Two-electron density-matrix bounds for SeF, (11e, 7o)

The bond length is set to 1.75 Å. H is the Coulomb Hamiltonian of 11 electrons in the 7 natural orbitals of a ²B₁ CASSCF/def2-TZVP solution, with 16 inner orbitals (8 a₁, 1 a₂, 3 b₁, 4 b₂) kept full. This finite model is defined by its integrals in double precision, and its lower bounds say nothing about the continuum.

Orbitals (C2v labels; main atomic weights):
1 (a₁): F 2sσ
2 (b₂): π*; Se 4p 56%, F 2p 43%
3 (a₁): Se 4sσ
4 (b₁): F 2pπ
5 (a₁): σ; F 2p 73%, Se 4p 24%
6 (b₁): Se 4pπ
7 (a₁): σ*; Se 4p 58%, F 2p 19%, non-valence 15%

The determinant Φ with occupations |2222210⟩ and unpaired spins up lies at −2499.2784 hartree. E is H's lowest doublet eigenvalue, in millihartree (mEh) from there, and −E will be called the correlation energy. How closely does each positivity condition bound E, and what does it forbid?

Energy bounds are rounded outwards (lower ones down, upper ones up). The gaps and percentages that follow come from the printed numbers, and are rounded up where marked ≤ and down where marked ≥.

⟨H⟩ is linear in the one- and two-electron density matrices (the moments), so its minimum under conditions that every state obeys is a lower bound, here certified in interval arithmetic. The minimizing moments are called the optimum. With annihilators a, occupations n = a†a and their total N, ⟨B†B⟩ ≥ 0 for any linear combination B of monomials aa (D), a†a† (Q) or a†a (G). For aaa (T1) or a†aa (T2), the three-electron terms cancel in ⟨B†B + BB†⟩ ≥ 0. With S_z = S = 1/2, the sum rules are ⟨X(N↑ − 6)⟩ = ⟨X(N↓ − 5)⟩ = ⟨XS₊⟩ = 0 for X = 1 or a†a. They fix 15 ↑↑, 30 ↑↓ and 10 ↓↓ electron pairs, and 0, 2 and 1 hole pairs. The 595 distinct moments fill blocks of these sizes.
operators | A₁ | A₂ | B₁ | B₂
D, Q, ΔS_z = 0 | 21 | 4 | 16 | 8
D, Q, ΔS_z = ±1 | 7 | 2 | 8 | 4
G, ΔS_z = 0 | 42 | 8 | 32 | 16
G, ΔS_z = ±1 | 21 | 4 | 16 | 8
T1, ΔS_z = ±1/2 | 48 | 24 | 48 | 27
T1, ΔS_z = ±3/2 | 8 | 8 | 12 | 7
T2, ΔS_z = ±1/2 | 172 | 72 | 158 | 88
T2, ΔS_z = ±3/2 | 48 | 24 | 48 | 27

H couples Φ by V = 195 mEh to a function with occupations |2222012⟩ that lies Δ = 1427 above it, so those two alone reach about Δ/2 − √(V² + Δ²/4) = −26. Full CI (36 ²B₁ functions) gives a state Ψ with the leading weights |2222210⟩ 0.977, |2222012⟩ 0.016, |2221121⟩ 0.0055, |2202212⟩ 0.00061, |2221022⟩ 0.00046, |2222111⟩ 0.00032 and occupations 2.000, 2.000, 1.999, 1.994, 1.962, 1.006, 0.041. Ψ proves E ≤ −35.4761 and is numerically exact, so a lower bound's gap to that is its own slack. Among cheaper upper bounds, CISD (26 functions) gives −34.54, with excitations counted by orbital occupations.

In the ladder, Pauli caps each spin orbital at one electron. An eigenvalue is the least value of a condition's mean square over B with coefficients of norm 1, and the last column has those below −10⁻⁵ of the next two conditions, at each optimum.
conditions | E ≥ | gap | gap over −E | seconds | eigenvalues
D | −13454 | 13418.5239 | 37824% | 0.4 | Q −4.4, G −25
D+Pauli | −8787 | 8751.5239 | 24669% | 0.4 | Q −1.0, G −8.6
DQ | −69.8 | 34.3239 | 97% | 0.5 | G −0.11, T1 −0.11
DG | −44.75 | 9.2739 | 26% | 0.7 | Q −0.030, T1 −0.022
DQG | −35.773 | 0.2969 | 0.84% | 0.7 | T1 −0.00057, T2 −0.00095
DQG+T1 | −35.6169 | 0.1408 | 0.40% | 1.2 | T2 −0.00034
DQG+T2 | −35.4762 | 0.0001 | ≤ 0.00029% | 5.3 | –
DQG+T1+T2 | −35.4762 | 0.0001 | ≤ 0.00029% | 5.8 | –

D alone lets orbital 1 [F 2sσ] hold 5.35 electrons, and Pauli closes 35% of the D gap.

The D+Pauli optimum violates Q, for example on orbitals 1 [F 2sσ] and 4 [F 2pπ]. For B = a†₁↑a†₄↑, B†B = (1−n₁↑)(1−n₄↑) = 1 − n₁↑ − n₄↑ + n₁↑n₄↑ has the rounded mean 0.000 in Ψ, but −1.000 in that optimum. In all, Q closes 99.6% of the D+Pauli gap. Imposing this inequality alone gives E ≥ −8690, or 1.1% of the gain from Q. All of Q on these 2 orbitals gives E ≥ −8125, or 7.6% of that gain.

The DQ optimum violates G, for example on orbitals 4 [F 2pπ], 5 [σ], 6 [Se 4pπ] and 7 [σ*]. Take B₁ = a†₇↑a₅↑, B₂ = a†₆↓a₄↓ and B₃ = a†₅↓a₇↓.
rounded mean of | Ψ | DQ
B₁†B₁ = n₅↑(1−n₇↑) = n₅↑ − n₅↑n₇↑ | 0.979 | 0.956
B₂†B₂ = n₄↓(1−n₆↓) = n₄↓ − n₄↓n₆↓ | 0.993 | 0.925
B₃†B₃ = (1−n₅↓)n₇↓ = n₇↓ − n₅↓n₇↓ | 0.019 | 0.041
B₁†B₂ = a†₅↑a₇↑a†₆↓a₄↓ = −a†₅↑a†₆↓a₇↑a₄↓ | −0.006 | −0.005
B₁†B₃ = a†₅↑a₇↑a†₅↓a₇↓ = a†₅↑a†₅↓a₇↓a₇↑ | −0.124 | −0.196
B₂†B₃ = a†₄↓a₆↓a†₅↓a₇↓ = a†₄↓a†₅↓a₇↓a₆↓ | 0.047 | 0.193
For B = B₁ − B₂ + 4B₃, the last column gives ⟨B†B⟩ = 0.956 + 0.925 + 16×0.041 + 2×0.005 − 8×0.196 − 8×0.193 = −0.565, against 0.920 in Ψ. In all, G closes 99.1% of the DQ gap. Imposing this 3×3 block alone gives E ≥ −56.6, or 39% of the gain from G. All of G on these 4 orbitals gives E ≥ −37.080, or 96% of that gain.

The DG optimum violates Q, for example on orbitals 5 [σ] and 7 [σ*]. For B = a†₅↑a†₇↑, B†B = (1−n₅↑)(1−n₇↑) = 1 − n₅↑ − n₇↑ + n₅↑n₇↑ has the rounded mean 0.000 in Ψ, but −0.006 in that optimum. In all, Q closes 97% of the DG gap. Imposing this inequality alone gives E ≥ −43.95, or 8.9% of the gain from Q. All of Q on these 2 orbitals gives E ≥ −43.57, or 13% of that gain.

The DQG optimum violates T1, for example on orbitals 3 [Se 4sσ], 4 [F 2pπ], 5 [σ], 6 [Se 4pπ] and 7 [σ*]. Take B₁ = a₇↓a₇↑a₆↓, B₂ = a₆↓a₃↓a₃↑, B₃ = a₇↓a₅↑a₄↓ and B₄ = a₇↑a₅↓a₄↓, with {B₂†, B₃} = {B₂†, B₄} = 0 (braces are anticommutators).
rounded mean of | Ψ | DQG
{B₁†, B₁} = n₆↓n₇↑n₇↓ + (1−n₆↓)(1−n₇↑)(1−n₇↓) = 1 − n₆↓ − n₇↑ − n₇↓ + n₆↓n₇↑ + n₆↓n₇↓ + n₇↑n₇↓ | 0.97706 | 0.97733
{B₂†, B₂} = n₃↑n₃↓n₆↓ + (1−n₃↑)(1−n₃↓)(1−n₆↓) | 0.00680 | 0.00681
{B₃†, B₃} = n₄↓n₅↑n₇↓ + (1−n₄↓)(1−n₅↑)(1−n₇↓) | 0.00409 | 0.00378
{B₄†, B₄} = n₄↓n₅↓n₇↑ + (1−n₄↓)(1−n₅↓)(1−n₇↑) | 0.00345 | 0.00357
{B₁†, B₂} = [n₆↓ + (1−n₆↓)]a†₇↑a†₇↓a₃↓a₃↑ = a†₇↑a†₇↓a₃↓a₃↑ | −0.02450 | −0.02713
{B₁†, B₃} = [n₇↓ + (1−n₇↓)]a†₆↓a†₇↑a₅↑a₄↓ = a†₆↓a†₇↑a₅↑a₄↓ | 0.05504 | 0.05550
{B₁†, B₄} = −[n₇↑ + (1−n₇↑)]a†₆↓a†₇↓a₅↓a₄↓ = −a†₆↓a†₇↓a₅↓a₄↓ | −0.04736 | −0.05078
{B₃†, B₄} = [n₄↓ + (1−n₄↓)]a†₅↑a†₇↓a₇↑a₅↓ = a†₅↑a†₇↓a₇↑a₅↓ | −0.00262 | −0.00270
For B = B₁ + 4B₂ − 9B₃ + 6B₄, the last column gives ⟨B†B + BB†⟩ = 0.97733 + 16×0.00681 + 81×0.00378 + 36×0.00357 − 8×0.02713 − 18×0.05550 − 12×0.05078 + 108×0.00270 = −0.01281, against 0.06927 in Ψ. In all, T1 closes 53% of the DQG gap. Imposing this 4×4 block alone gives E ≥ −35.769, or 2.6% of the gain from T1. All of T1 on these 5 orbitals gives E ≥ −35.738, or 22% of that gain.

The DQG optimum violates T2, for example on orbitals 3 [Se 4sσ], 4 [F 2pπ], 5 [σ], 6 [Se 4pπ] and 7 [σ*]. Take B₁ = a†₃↑a₇↓a₆↓, B₂ = a†₅↑a₄↓a₃↓ and B₃ = a†₇↑a₆↓a₃↓, with {B₁†, B₂} = 0.
rounded mean of | Ψ | DQG
{B₁†, B₁} = (1−n₃↑)n₆↓n₇↓ + n₃↑(1−n₆↓)(1−n₇↓) = n₃↑ − n₃↑n₆↓ − n₃↑n₇↓ + n₆↓n₇↓ | 0.97667 | 0.97700
{B₂†, B₂} = n₃↓n₄↓(1−n₅↑) + (1−n₃↓)(1−n₄↓)n₅↑ | 0.01597 | 0.01637
{B₃†, B₃} = n₃↓n₆↓(1−n₇↑) + (1−n₃↓)(1−n₆↓)n₇↑ | 0.00296 | 0.00285
{B₁†, B₃} = [n₆↓ + (1−n₆↓)]a†₇↑a†₇↓a₃↓a₃↑ = a†₇↑a†₇↓a₃↓a₃↑ | −0.02450 | −0.02713
{B₂†, B₃} = [n₃↓ + (1−n₃↓)]a†₄↓a†₇↑a₆↓a₅↑ = a†₄↓a†₇↑a₆↓a₅↑ | 0.00605 | 0.00638
For B = B₁ − 10B₂ + 25B₃, the last column gives ⟨B†B + BB†⟩ = 0.97700 + 100×0.01637 + 625×0.00285 − 50×0.02713 − 500×0.00638 = −0.15125, against 0.17367 in Ψ. In all, T2 closes 99.97% of the DQG gap. Imposing this 3×3 block alone gives E ≥ −35.751, or 7.4% of the gain from T2. All of T2 on these 5 orbitals gives E ≥ −35.4824, or 98% of that gain.

The DQG+T1 optimum violates T2, for example on orbitals 4 [F 2pπ], 5 [σ], 6 [Se 4pπ] and 7 [σ*]. Take B₁ = a†₇↑a₅↓a₄↓ and B₂ = a†₅↑a₆↓a₅↓.
rounded mean of | Ψ | DQG+T1
{B₁†, B₁} = n₄↓n₅↓(1−n₇↑) + (1−n₄↓)(1−n₅↓)n₇↑ = n₇↑ + n₄↓n₅↓ − n₄↓n₇↑ − n₅↓n₇↑ | 0.97705 | 0.97686
{B₂†, B₂} = (1−n₅↑)n₅↓n₆↓ + n₅↑(1−n₅↓)(1−n₆↓) | 0.00313 | 0.00309
{B₁†, B₂} = [n₅↓ + (1−n₅↓)]a†₄↓a†₅↑a₇↑a₆↓ = a†₄↓a†₅↑a₇↑a₆↓ | 0.05504 | 0.05555
In the last column the cross term's size exceeds the Cauchy–Schwarz limit √(0.97686×0.00309) = 0.05494. For B = B₁ − 17B₂, ⟨B†B + BB†⟩ = 0.97686 + 289×0.00309 − 34×0.05555 = −0.01883, against 0.01026 in Ψ. In all, T2 closes 99.9% of the DQG+T1 gap. Imposing this 2×2 block alone gives E ≥ −35.6144, or 1.8% of the gain from T2. All of T2 on these 4 orbitals gives E ≥ −35.5397, or 55% of that gain.

The optima's moments, here and above, are uncertified. In this selection, n with no arrow counts both spins.
rounded mean of | Ψ | DQG+T1+T2 | DQG+T1 | DQG | DQ
n₁ | 2.000 | 2.000 | 2.000 | 2.000 | 2.000
n₂ | 2.000 | 2.000 | 1.999 | 2.000 | 1.999
n₃ | 1.999 | 1.999 | 1.998 | 1.998 | 1.996
n₄ | 1.994 | 1.994 | 1.993 | 1.993 | 1.927
n₅ | 1.962 | 1.962 | 1.962 | 1.961 | 1.918
n₆ | 1.006 | 1.006 | 1.007 | 1.007 | 1.074
n₇ | 0.041 | 0.041 | 0.041 | 0.041 | 0.087
a†₇↑a†₇↓a₅↓a₅↑ | −0.124 | −0.124 | −0.124 | −0.124 | −0.196
a†₇↑a†₇↓a₃↓a₃↑ | −0.025 | −0.025 | −0.026 | −0.027 | −0.032
a†₇↑a†₇↓a₂↓a₂↑ | −0.014 | −0.014 | −0.015 | −0.014 | −0.016

So −35.4762 ≤ E ≤ −35.4761. CISD provably holds at least 34.54/35.773 ≥ 96.5% of the correlation energy by DQG, and 34.54/35.4762 ≥ 97.3% by DQG+T1+T2.